Ising model on the maple-leaf lattice, with J₁, J₁′, J₁″, J₂ and J₂′

The infinite maple-leaf lattice consists of the integer points (x, y) with x + 3y not divisible by 7, with metric R² = x² + xy + y². Each site has a spin σ = ±1, and H = Σ J σᵢσⱼ, counting each pair once, with couplings labelled by symmetry class.

class | R² | example | pairs per site
1 | 1 | (1,0) to (2,0) | 1
1′ | 1 | (1,0) to (0,1) | 1
1″ | 1 | (0,1) to (1,1) | 1/2
2 | 3 | (−1,0) to (0,1) | 1
2′ | 3 | (2,0) to (0,1) | 1

Bound the ground-state energy per site, E₀, for (J₁, J₁′, J₁″, J₂, J₂′) = (−3, 3, −3, 1, −1), (5, 2, −4, −1, 1), (5, 4, 2, −1, 2), (4, 2, 3, −2, −1) and (6, 2, 2, −1, 4).

With spatial averages C = ⟨σᵢσⱼ⟩, the energy per site is E = J₁C₁ + J₁′C₁′ + (1/2)J₁″C₁″ + J₂C₂ + J₂′C₂′. An inequality that holds in every state of a small cluster can be averaged over all the cluster's symmetry images. That makes it a linear constraint on these moments in any configuration, periodic or not. Below, a, b, c, … are the values on a cluster's sites, in order, and brackets give the classes of their pairs. Each step adds a constraint that the last optimum violates, and minimizes E again. The steps were picked from a wider search, with the final certificate known.

For (−3, 3, −3, 1, −1), E = −3C₁ + 3C₁′ − (3/2)C₁″ + C₂ − C₂′. Term by term, E ≥ −19/2 at the moments (C₁, C₁′, C₁″, C₂, C₂′) = (1, −1, 1, −1, 1).
On the equilateral triangle a (1,0), b (0,1), c (1,1) [ac in class 1; ab in 1′; bc in 1″], ⟨(a+b−c)²⟩ = 3 − 2C₁ + 2C₁′ − 2C₁″ ≥ 1, as the sum is odd, so L₁ = 1 − C₁ + C₁′ − C₁″ ≥ 0. It was −2 at the last optimum; now linear programming gives E ≥ −13/2 at (1, −1, −1, −1, 1).
On the triangle a (1,0), b (2,0), c (0,1) [ab in 1; ac in 1′; bc in 2′], (a−b+c)² ≥ 1 gives L₂ = 1 − C₁ + C₁′ − C₂′ ≥ 0. It was −2; now E ≥ −9/2 at (1, −1, −1, −1, −1).
On (1,−1), (−1,0), (0,1) [all pairs in class 2], (a+b+c)² ≥ 1 gives L₃ = 1 + 3C₂ ≥ 0. It was −2; now E ≥ −23/6 at (1, −1, −1, −1/3, −1).
On (1,0), (−1,1), (0,1) [ac, bc in 1′; ab in 2], (a+b+c)² ≥ 1 gives L₄ = 1 + 2C₁′ + C₂ ≥ 0. It was −4/3; now E ≥ −7/2 at (1, −1/3, −1/3, −1/3, −1/3).
The certificate is E + 7/2 = (3/2)L₁ + L₂ + (1/4)L₃ + (1/4)L₄ + (1/2)(1 − C₁), in which no term is negative. From above, a search of periodic cells suggests σ = −1 only where 2x − y ≡ 1, 2, 4, 10, 12, 13 mod 14 (12-site cell). Per cell 0 of 12, 8 of 12, 4 of 6, 8 of 12 and 8 of 12 pairs are antiparallel, which matches the optimum, so E₀ = −7/2.
Relative to the ordering energy (a uniformly random configuration’s energy minus this one’s), 7/2, the gap went 171%, 86%, 29%, 9.5%, 0, and dropping one constraint reopens it to 57% (L₁), 38% (L₂), 14% (L₃) or 9.5% (L₄). For general couplings the multipliers are −J₁″/2 on L₁, −J₂′ on L₂, (4J₂ − 2J₁′ − J₁″ − 2J₂′)/12 on L₃, (2J₁′ + J₁″ + 2J₂′)/4 on L₄ and (J₁″ + 2J₂′ − 2J₁)/2 on (1 − C₁). Varying J₁′ alone, the proof holds for 5/2 ≤ J₁′ ≤ 9/2. Below 5/2 the structure is beaten by σ = −1 only where 2x − y ≡ 1, 2, 3, 4, 5, 6 mod 14 (12-site cell), with moments (1, 1/3, 1/3, −1/3, 1/3). Above 9/2 it is beaten by σ = −1 only where 2x − y ≡ 1, 2, 4 mod 7 (6-site cell), with moments (1, −1, −1, 1, −1).

For (5, 2, −4, −1, 1), E = 5C₁ + 2C₁′ − 2C₁″ − C₂ + C₂′. With L₁ to L₄, E ≥ −11 at (−1, −1, 1, 1, −1).
On (1,0), (2,0), (1,1) [all pairs in class 1], (a+b+c)² ≥ 1 gives L₅ = 1 + 3C₁ ≥ 0. It was −2; now E ≥ −19/3 at (−1/3, −1, 1/3, 1, −1).
On the sites of L₂, (a+b+c)² ≥ 1 gives L₆ = 1 + C₁ + C₁′ + C₂′ ≥ 0. It was −4/3; now E ≥ −17/3 at (−1/3, −1/3, 1, 1, −1/3).
The certificate is E + 17/3 = L₁ + (5/3)L₅ + L₆ + (1 − C₁″) + (1 − C₂). Take σ = −1 only where x − 4y ≡ 1, 3, 4, 6, 12, 16 mod 21 (18-site cell). Per cell 12 of 18, 12 of 18, 0 of 9, 0 of 18 and 12 of 18 pairs are antiparallel, which matches the optimum, so E₀ = −17/3.
Relative to the ordering energy, 17/3, the gap went 94%, 12%, 0, and dropping one constraint reopens it to 12% (L₁), 59% (L₅) or 12% (L₆). For general couplings the multipliers are J₁′ − J₂′ on L₁, (J₁ + J₁′ − 2J₂′)/3 on L₅, J₂′ on L₆, (2J₂′ − 2J₁′ − J₁″)/2 on (1 − C₁″) and −J₂ on (1 − C₂). Varying J₁″ alone, the proof holds for J₁″ ≤ −2. Above −2 the structure is beaten by σ = −1 only where 2x − y ≡ 1, 2, 5, 6, 10, 11 mod 14 (12-site cell), with moments (−1/3, −1, 1/3, 1, 1/3).

For (5, 4, 2, −1, 2), E = 5C₁ + 4C₁′ + C₁″ − C₂ + 2C₂′. With L₁ to L₆, E ≥ −7 at (−1/3, −1, −1, 1, 1/3).
On the sites of L₁, (a+b+c)² ≥ 1 gives L₇ = 1 + C₁ + C₁′ + C₁″ ≥ 0. It was −4/3; now E ≥ −17/3 at (−1/3, −1, 1/3, 1, 1/3).
The certificate is E + 17/3 = (2/3)L₅ + 2L₆ + L₇ + (1 + C₁′) + (1 − C₂). Take σ = −1 only where 2x − y ≡ 1, 2, 5, 6, 10, 11 mod 14 (12-site cell). Per cell 8 of 12, 12 of 12, 2 of 6, 0 of 12 and 4 of 12 pairs are antiparallel, which matches the optimum, so E₀ = −17/3.
Relative to the ordering energy, 17/3, the gap went 24%, 0, and dropping one constraint reopens it to 24% (L₅), 47% (L₆) or 24% (L₇). The simpler choice of σ = −1 only where 2x − y ≡ 1, 2, 4 mod 7 (6-site cell) has moments (1, −1, −1, 1, −1), so the certificate's nonzero term is L₅ = 4, and it lies (2/3)·4 = 8/3 above the lower bound.

For (4, 2, 3, −2, −1), E = 4C₁ + 2C₁′ + (3/2)C₁″ − 2C₂ − C₂′. With L₁ to L₇, E ≥ −11/2 at (−1/3, −1/3, −1/3, 1, 1).
The certificate is E + 11/2 = (1/2)L₂ + L₅ + (3/2)L₇ + 2(1 − C₂) + (1/2)(1 − C₂′). Take σ = +1 only where x − y ≡ 0 mod 3 (18-site cell). Per cell 12 of 18, 12 of 18, 6 of 9, 0 of 18 and 0 of 18 pairs are antiparallel, which matches the optimum, so E₀ = −11/2.
Relative to the ordering energy, 11/2, dropping one constraint reopens the gap to 6.1% (L₂), 36% (L₅) or 30% (L₇). As C₁′ = −1/3 + L₂ + (1/3)L₅ − (1 − C₂′), any configuration within ε of E₀ has −1/3 − 2ε ≤ C₁′ ≤ −1/3 + 2ε.

For (6, 2, 2, −1, 4), E = 6C₁ + 2C₁′ + C₁″ − C₂ + 4C₂′. With L₁ to L₇, E ≥ −22/3 at (−1/3, 1/3, −1, 1, −1).
On (2,0), (0,1), (1,1) [ac in 1; bc in 1″; ab in 2′], (a+b+c)² ≥ 1 gives L₈ = 1 + C₁ + C₁″ + C₂′ ≥ 0. It was −4/3; now E ≥ −6 at (−1/3, 1/3, 1/3, 1, −1).
The certificate is E + 6 = L₅ + 2L₆ + L₈ + (1 − C₂) + (1 + C₂′). Take σ = −1 only where x − 4y ≡ 1, 2, 3, 4, 6, 8, 11, 12, 16 mod 21 (18-site cell). Per cell 12 of 18, 6 of 18, 3 of 9, 0 of 18 and 18 of 18 pairs are antiparallel, which matches the optimum, so E₀ = −6.
Relative to the ordering energy, 6, the gap went 22%, 0, and dropping one constraint reopens it to 33% (L₅), 44% (L₆) or 22% (L₈). For general couplings the multipliers are (2J₁ − 2J₁′ − J₁″)/6 on L₅, J₁′ on L₆, J₁″/2 on L₈, −J₂ on (1 − C₂) and (2J₂′ − 2J₁′ − J₁″)/2 on (1 + C₂′). Varying J₁′ alone, the proof holds for 0 ≤ J₁′ ≤ 3.

The searches whose results were kept took under 0.01 s, with candidate clusters and inequalities already listed.